Two-electron density-matrix bounds for sextet CrBr, (13e, 10o)

The bond length is set to 2.34 Å. H is the Coulomb Hamiltonian of 13 electrons in the 10 natural orbitals of a ⁶A₁ CASSCF/cc-pVDZ solution, with 23 inner orbitals (12 a₁, 1 a₂, 5 b₁, 5 b₂) kept full. This finite model is defined by its integrals in double precision, and its lower bounds say nothing about the continuum.

Orbitals (C2v labels; main atomic weights; outer means beyond the valence shells):
1 (a₁): Br 4sσ
2 (b₁), 3 (b₂): Br 4pπ
4 (a₁): Br 4pσ
5 (b₁), 6 (b₂): Cr 3dπ
7 (a₁): σ on Cr; Cr 3d 86%, Cr 4s 13%
8 (a₁), 9 (a₂): Cr 3dδ
10 (a₁): outer σ

The determinant Φ with occupations |2222111110⟩ and unpaired spins up lies at −3615.8027 hartree. E is H's lowest sextet eigenvalue, in millihartree (mEh) from there, and −E will be called the correlation energy. How closely does each positivity condition bound E, and what does it forbid?

Energy bounds are rounded outwards (lower ones down, upper ones up). The gaps and percentages that follow come from the printed numbers, and are rounded down where marked ≥.

⟨H⟩ is linear in the one- and two-electron density matrices (the moments), so its minimum under conditions that every state obeys is a lower bound, here certified in interval arithmetic. The minimizing moments are called the optimum. With annihilators a, occupations n = a†a and their total N, ⟨B†B⟩ ≥ 0 for any linear combination B of monomials aa (D), a†a† (Q) or a†a (G). For aaa (T1) or a†aa (T2), the three-electron terms cancel in ⟨B†B + BB†⟩ ≥ 0. T2′ is ⟨B†B + CC†⟩ ≥ 0, where C is of type a†aa and B adds single annihilators to it. The moments are averaged over the sextet (Ψ's below, too), and obey the sum rules ⟨S²⟩ = 35/4 and ⟨X(N − 13)⟩ = 0 for X = 1 or a†a. So the 13 electrons form 20 singlet and 58 triplet pairs, and the 7 holes 7/2 and 35/2. The 755 distinct moments fill blocks of these sizes.
operators | A₁ | A₂ | B₁ | B₂
D, Q, spin 0 | 22 | 9 | 12 | 12
D, Q, spin 1 | 12 | 9 | 12 | 12
G, spin 0 | 34 | 18 | 24 | 24
G, spin 1 | 34 | 18 | 24 | 24
T1, spin 1/2 | 93 | 73 | 82 | 82
T1, spin 3/2 | 24 | 32 | 32 | 32
T2, spin 1/2 | 284 | 220 | 248 | 248
T2, spin 3/2 | 117 | 105 | 114 | 114

H couples Φ by V = 90 mEh to a function with occupations |2220111112⟩ that lies Δ = 1267 above it, so those two alone reach about Δ/2 − √(V² + Δ²/4) = −6.4. Full CI (522 ⁶A₁ functions) gives a state Ψ with the leading weights |2222111110⟩ 0.993, |2220111112⟩ 0.0047, |2221111111⟩ 0.0011, |2202111112⟩ 0.00027, |2022111112⟩ 0.00027, |2121211111⟩ 0.00022 and occupations 2.000, 1.999, 1.999, 1.989, 1.000, 1.000, 1.000, 1.000, 1.000, 0.012. Ψ proves E ≤ −8.9629 and is numerically exact, so a lower bound's gap to that is its own slack. Among cheaper upper bounds, CISD (119 functions) gives −8.9480, CISDT (349 functions) gives −8.9627 and CISDTQ (502 functions) gives −8.9629, with excitations counted by orbital occupations.

In the ladder, Pauli caps each spin orbital at one electron. An eigenvalue is the least value of a condition's mean square over B with coefficients of norm 1, and the last column has those below −10⁻⁵ of the next two conditions, at each optimum.
conditions | E ≥ | gap | gap over −E | seconds | eigenvalues
D | −14282 | 14273.0371 | 159246% | 0.3 | Q −5.5, G −25
D+Pauli | −11087 | 11078.0371 | 123599% | 0.3 | Q −1.0, G −9.3
DQ | −804 | 795.0371 | 8870% | 0.3 | G −2.3, T1 −0.50
DG | −14.20 | 5.2371 | 58% | 0.6 | Q −0.041, T1 −0.036
DQG | −10.392 | 1.4291 | 16% | 0.7 | T1 −0.0033, T2 −0.0049
DQG+T1 | −9.898 | 0.9351 | 10% | 1.6 | T2 −0.0013, T2′ −0.0014
DQG+T2 | −9.0417 | 0.0788 | 0.88% | 12 | T2′ −0.00011
DQG+T1+T2 | −9.0417 | 0.0788 | 0.88% | 13 | T2′ −0.00011
DQG+T1+T2′ | −8.9811 | 0.0182 | 0.20% | 15 | –

D alone lets orbital 1 [Br 4sσ] hold 5.03 electrons, and Pauli closes 22% of the D gap.

The D+Pauli optimum violates Q, for example on orbitals 5, 6 [Cr 3dπ]. For B = a†₅↑a†₆↑, B†B = (1−n₅↑)(1−n₆↑) = 1 − n₅↑ − n₆↑ + n₅↑n₆↑ has the mean 0.333 in Ψ, but −0.991 in that optimum. In all, Q closes 93% of the D+Pauli gap. Imposing this inequality alone gives E ≥ −10951, or 1.3% of the gain from Q. All of Q on these 2 orbitals gives E ≥ −10951, or 1.3% of that gain.

The DQ optimum violates G, for example on orbitals 2, 3 [Br 4pπ] and 5, 6 [Cr 3dπ]. Take B₁ = a†₆↓a₃↓ and B₂ = a†₅↑a₂↑.
rounded mean of | Ψ | DQ
B₁†B₁ = n₃↓(1−n₆↓) = n₃↓ − n₃↓n₆↓ | 0.500 | −0.119
B₂†B₂ = n₂↑(1−n₅↑) = n₂↑ − n₂↑n₅↑ | 0.500 | −0.119
B₁†B₂ = a†₃↓a₆↓a†₅↑a₂↑ = −a†₃↓a†₅↑a₆↓a₂↑ | 0.000 | −0.978
The last column's −0.119 for B₁ is already impossible, and the cross term makes it worse. For B = B₁ + B₂, ⟨B†B⟩ = −0.119 − 0.119 − 2×0.978 = −2.194, against 1.000 in Ψ. In all, G closes 99.8% of the DQ gap. Imposing this 2×2 block alone gives E ≥ −797, or 0.9% of the gain from G. All of G on these 4 orbitals gives E ≥ −792, or 1.5% of that gain.

The DG optimum violates Q, for example on orbitals 4 [Br 4pσ] and 7 [σ on Cr]. Take B₁ = a†₄↑a†₄↓ and B₂ = a†₇↑a†₇↓.
rounded mean of | Ψ | DG
B₁†B₁ = (1−n₄↑)(1−n₄↓) = 1 − n₄↑ − n₄↓ + n₄↑n₄↓ | 0.005 | 0.006
B₂†B₂ = (1−n₇↑)(1−n₇↓) = 1 − n₇↑ − n₇↓ + n₇↑n₇↓ | 0.000 | 0.001
B₁†B₂ = a₄↓a₄↑a†₇↑a†₇↓ = a†₇↑a†₇↓a₄↓a₄↑ | 0.000 | −0.019
In the last column the cross term's size exceeds the Cauchy–Schwarz limit √(0.006×0.001) = 0.002. For B = B₁ + B₂, ⟨B†B⟩ = 0.006 + 0.001 − 2×0.019 = −0.031, against 0.005 in Ψ. In all, Q closes 73% of the DG gap. Imposing this 2×2 block alone gives E ≥ −14.18, or 0.5% of the gain from Q. All of Q on these 2 orbitals gives E ≥ −14.18, or 0.5% of that gain.

The DQG optimum violates T1, for example on orbitals 5 [Cr 3dπ] and 10 [outer σ]. For B = a₁₀↑a₅↓a₅↑ (braces are anticommutators), {B†, B} = n₅↑n₅↓n₁₀↑ + (1−n₅↑)(1−n₅↓)(1−n₁₀↑) = 1 − n₅↑ − n₅↓ − n₁₀↑ + n₅↑n₅↓ + n₅↑n₁₀↑ + n₅↓n₁₀↑ has the mean 0.0001 in Ψ, but −0.0010 in that optimum. In all, T1 closes 35% of the DQG gap. Imposing this inequality alone gives E ≥ −10.388, or 0.8% of the gain from T1. All of T1 on these 2 orbitals gives E ≥ −10.388, or 0.8% of that gain.

The DQG optimum violates T2, for example on orbitals 7 [σ on Cr] and 10 [outer σ]. For B = a†₁₀↓a₇↓a₇↑, {B†, B} = n₇↑n₇↓(1−n₁₀↓) + (1−n₇↑)(1−n₇↓)n₁₀↓ = n₁₀↓ + n₇↑n₇↓ − n₇↑n₁₀↓ − n₇↓n₁₀↓ has the rounded mean 0.0000 in Ψ, but −0.0015 in that optimum. In all, T2 closes 94% of the DQG gap. Imposing this inequality alone gives E ≥ −10.379, or 1.0% of the gain from T2. All of T2 on these 2 orbitals gives E ≥ −10.376, or 1.2% of that gain.

The DQG+T1 optimum violates T2, for example on orbitals 4 [Br 4pσ], 7 [σ on Cr] and 10 [outer σ]. Take B₁ = a†₇↓a₁₀↑a₇↑ and B₂ = a†₁₀↓a₁₀↑a₄↑.
rounded mean of | Ψ | DQG+T1
{B₁†, B₁} = n₇↑(1−n₇↓)n₁₀↑ + (1−n₇↑)n₇↓(1−n₁₀↑) = n₇↓ − n₇↑n₇↓ + n₇↑n₁₀↑ − n₇↓n₁₀↑ | 0.4998 | 0.4994
{B₂†, B₂} = n₄↑n₁₀↑(1−n₁₀↓) + (1−n₄↑)(1−n₁₀↑)n₁₀↓ | 0.0008 | 0.0000
{B₁†, B₂} = −[n₁₀↑ + (1−n₁₀↑)]a†₇↑a†₁₀↓a₇↓a₄↑ = −a†₇↑a†₁₀↓a₇↓a₄↑ | −0.0115 | −0.0166
In the last column B₂ has a mean square of about zero, which by Cauchy–Schwarz leaves no room for such a cross term. For B = B₁ + 19B₂, ⟨B†B + BB†⟩ = 0.4994 + 361×0.0000 − 38×0.0166 = −0.1314, against 0.3516 in Ψ. In all, T2 closes 92% of the DQG+T1 gap. Imposing this 2×2 block alone gives E ≥ −9.780, or 14% of the gain from T2. All of T2 on these 3 orbitals gives E ≥ −9.678, or 26% of that gain.

T2′ closes 77% of the DQG+T1+T2 gap. Its eigenvalue −0.00011 at that optimum belongs to B = 0.82 a₁₀↑ − 0.24 a₄↑ − 0.19 a₇↑ − 0.17 n₁₀↓a₁₀↑ + 0.17 a†₁₀↓a₁₀↑a₇↓ + …

The optima's moments, here and above, are uncertified. In this selection, n with no arrow counts both spins, and S is an orbital's spin.
rounded mean of | Ψ | DQG+T1+T2′ | DQG+T1 | DQG | DQ
n₁ | 2.000 | 2.000 | 1.999 | 1.999 | 2.000
n₂, n₃ | 1.999 | 1.999 | 1.998 | 1.999 | 1.231
n₄ | 1.989 | 1.989 | 1.989 | 1.988 | 1.243
n₅, n₆ | 1.000 | 1.000 | 1.000 | 1.000 | 1.270
n₇ | 1.000 | 1.000 | 1.000 | 1.001 | 1.983
n₈, n₉ | 1.000 | 1.000 | 1.000 | 1.000 | 1.000
n₁₀ | 0.012 | 0.013 | 0.013 | 0.014 | 0.771
a†₁₀↑a†₁₀↓a₄↓a₄↑ | −0.068 | −0.068 | −0.068 | −0.070 | −0.023
a†₁₀↑a†₁₀↓a₂↓a₂↑ | −0.016 | −0.016 | −0.022 | −0.020 | −0.004
a†₁₀↑a†₁₀↓a₁↓a₁↑ | −0.013 | −0.013 | −0.015 | −0.014 | −0.007
S₈·S₉ | 0.250 | 0.250 | 0.250 | 0.250 | 0.000
S₇·S₈ | 0.250 | 0.250 | 0.250 | 0.250 | 0.011

So −8.9811 ≤ E ≤ −8.9629. CISD provably holds at least 8.9480/10.392 ≥ 86.1% of the correlation energy by DQG, and 8.9480/8.9811 ≥ 99.6% by DQG+T1+T2′.